A ground-state bootstrap for a spin-½ chain with XIZ, ZIX, XXZ and ZXX terms

Each site n ∈ ℤ has a spin ½, with Pauli matrices Xₙ, Yₙ, Zₙ, and

H = Σₙ [−XₙZₙ₊₂ − ZₙXₙ₊₂ − 0.5 (XₙXₙ₊₁Zₙ₊₂ + ZₙXₙ₊₁Xₙ₊₂)].

Without a trial state, bound ⟨ZₙXₙ₊₂⟩ and the energy per site, e, in every translation-invariant ground state.

Bounds are rounded outwards (lower ones down, upper ones up). Widths and percentages come from the printed bounds.

A ground state is stationary and no local operator A can lower its energy, so ⟨[H, A]⟩ = 0 and ⟨A†[H, A]⟩ ≥ 0. Here

[H, Xₙ] = 2i(−Xₙ₋₂Yₙ − YₙXₙ₊₂ − 0.5Xₙ₋₂Xₙ₋₁Yₙ − 0.5YₙXₙ₊₁Xₙ₊₂),
[H, Yₙ] = 2i(Xₙ₋₂Xₙ − Zₙ₋₂Zₙ + XₙXₙ₊₂ − ZₙZₙ₊₂ + 0.5Xₙ₋₂Xₙ₋₁Xₙ − 0.5Zₙ₋₂Xₙ₋₁Zₙ − 0.5Xₙ₋₁ZₙZₙ₊₁ − 0.5Zₙ₋₁ZₙXₙ₊₁ + 0.5XₙXₙ₊₁Xₙ₊₂ − 0.5ZₙXₙ₊₁Zₙ₊₂),
[H, Zₙ] = 2i(Zₙ₋₂Yₙ + YₙZₙ₊₂ + 0.5Zₙ₋₂Xₙ₋₁Yₙ + 0.5Xₙ₋₁YₙZₙ₊₁ + 0.5Zₙ₋₁YₙXₙ₊₁ + 0.5YₙXₙ₊₁Zₙ₊₂).

A semidefinite program over locally translation-invariant density matrices on four spins gives only ⟨ZₙXₙ₊₂⟩ ≥ −1. Each line adds one equation, or the real part of one inequality, rescaled and with its strings translated to the origin. It was picked for its gain and brevity, from up to 12 violated ones tried at that step. Its value at the previous optimum and the program's new bound follow.
- A = Y₁Y₂: ⟨4X₁Z₃ + 4Z₁X₃ + X₁X₂Z₃ + Z₁X₂X₃⟩ ≥ 0 (was −4.00), and still ⟨ZₙXₙ₊₂⟩ ≥ −1.
- A = 2X₁ − X₂ + 2X₁X₂: ⟨22X₁Z₃ + 34Z₁X₃ + 5X₁X₂Z₃ + 29Z₁X₂X₃ − 8X₁Z₂X₄ + 16X₁Z₃X₄ + 8X₁X₂Z₃X₄ − 4X₁Z₂X₃X₄⟩ ≥ 0 (was −12.00), and now ⟨ZₙXₙ₊₂⟩ ≥ −0.811.
- A = X₁Y₂ + iX₁Z₂: ⟨8Z₁ + 2X₁Z₂ + 2Z₁X₂ − 8X₁Z₃ − 10Z₁X₃ − 7X₁X₂Z₃ + Z₁X₂X₃ + 4X₁Z₃X₄ + 2X₁X₂Z₃X₄⟩ ≤ 0 (was 1.63), and now ⟨ZₙXₙ₊₂⟩ ≥ −0.771.
- A = X₁ − X₂ + X₁X₂: ⟨3X₁Z₃ + 5Z₁X₃ + 4Z₁X₂X₃ − 2X₁Z₂X₄ + 2X₁Z₃X₄ + X₁X₂Z₃X₄ − X₁Z₂X₃X₄⟩ ≥ 0 (was −0.17), and now ⟨ZₙXₙ₊₂⟩ ≥ −0.761.

Starting afresh from e ≤ 2.216:
- A = Y₂ + 3X₁Y₂: ⟨6X₁Z₂ + 64X₁Z₃ + 64Z₁X₃ + 51X₁X₂Z₃ + 33Z₁X₂X₃ + 12X₁X₂Z₄ + 12X₁Z₂X₄ + 6X₁X₂X₃Z₄ + 6X₁Z₂X₃X₄⟩ ≥ 0 (was −160.96), and now e ≤ 0.373.
- A = Y₁Y₂ + 3iZ₁Y₂: ⟨24Z₁ + 6Z₁X₂ − 62X₁Z₃ − 62Z₁X₃ + X₁X₂Z₃ − 17Z₁X₂X₃ + 12X₁X₂Z₄ + 12X₁Z₂X₄ + 6X₁X₂X₃Z₄ + 6X₁Z₂X₃X₄⟩ ≤ 0 (was 63.06), and now e ≤ 0.163.
- A = Y₁ − 2iZ₁: ⟨16Z₁ + 4X₁Z₂ + 4Z₁X₂ + 16X₁Z₃ + 16Z₁X₃ + 11X₁X₂Z₃ + 11Z₁X₂X₃⟩ ≥ 0 (was −13.69), and now e ≤ 0.090.
No short condition was found that clearly improves ⟨ZₙXₙ₊₂⟩ ≤ 1.

The state may be averaged over complex conjugation and over the Pauli strings that commute with H, which settles many equations. With the remaining ones that fit the window (for single strings A within it), and the inequalities of all A on k adjacent spins, the bounds are as follows. Widths are those of e, relative to the estimate |e| ≈ 1.65024 from the trial state below.

spins | k | equations | ⟨ZₙXₙ₊₂⟩ | e | width / |e| | time
3 | 1 | 1 | −1 to 1 | −2.227 to 0.001 | 135% | 0.04 s
4 | 2 | 5 | −0.586 to 1 | −2.216 to 0.001 | 134% | 0.1 s
5 | 3 | 22 | 0.018 to 0.689 | −1.7144 to −0.623 | 66% | 2 s
6 | 3 | 92 | 0.063 to 0.671 | −1.701 to −0.646 | 64% | 28 s

A matrix-product state of bond dimension 32 has ⟨ZₙXₙ₊₂⟩ = 0.6106 and proves e ≤ −1.65024. On five spins:

conditions | ⟨ZₙXₙ₊₂⟩
equations only | −0.708 to 0.708
equations, k = 1 | −0.708 to 0.708
equations, k = 2 | −0.520 to 0.707
equations, k = 3 | 0.018 to 0.689
e ≤ −1.65024 only | 0.558 to 0.691
equations, k = 3, e ≤ −1.65024 | 0.573 to 0.668

The interval from commutators, of width 0.671, is 5.0 times wider than the one from the trial energy, of width 0.133. On five spins positivity alone gives e ≥ −1.7207, and commutators raise that to −1.7144, closing about 9% of its gap to −1.65024. Without a trial state, the best bounds are 0.063 ≤ ⟨ZₙXₙ₊₂⟩ ≤ 0.671 and −1.701 ≤ e ≤ −0.646. They come from the first table's row for six spins. The programs' certificates are not printed.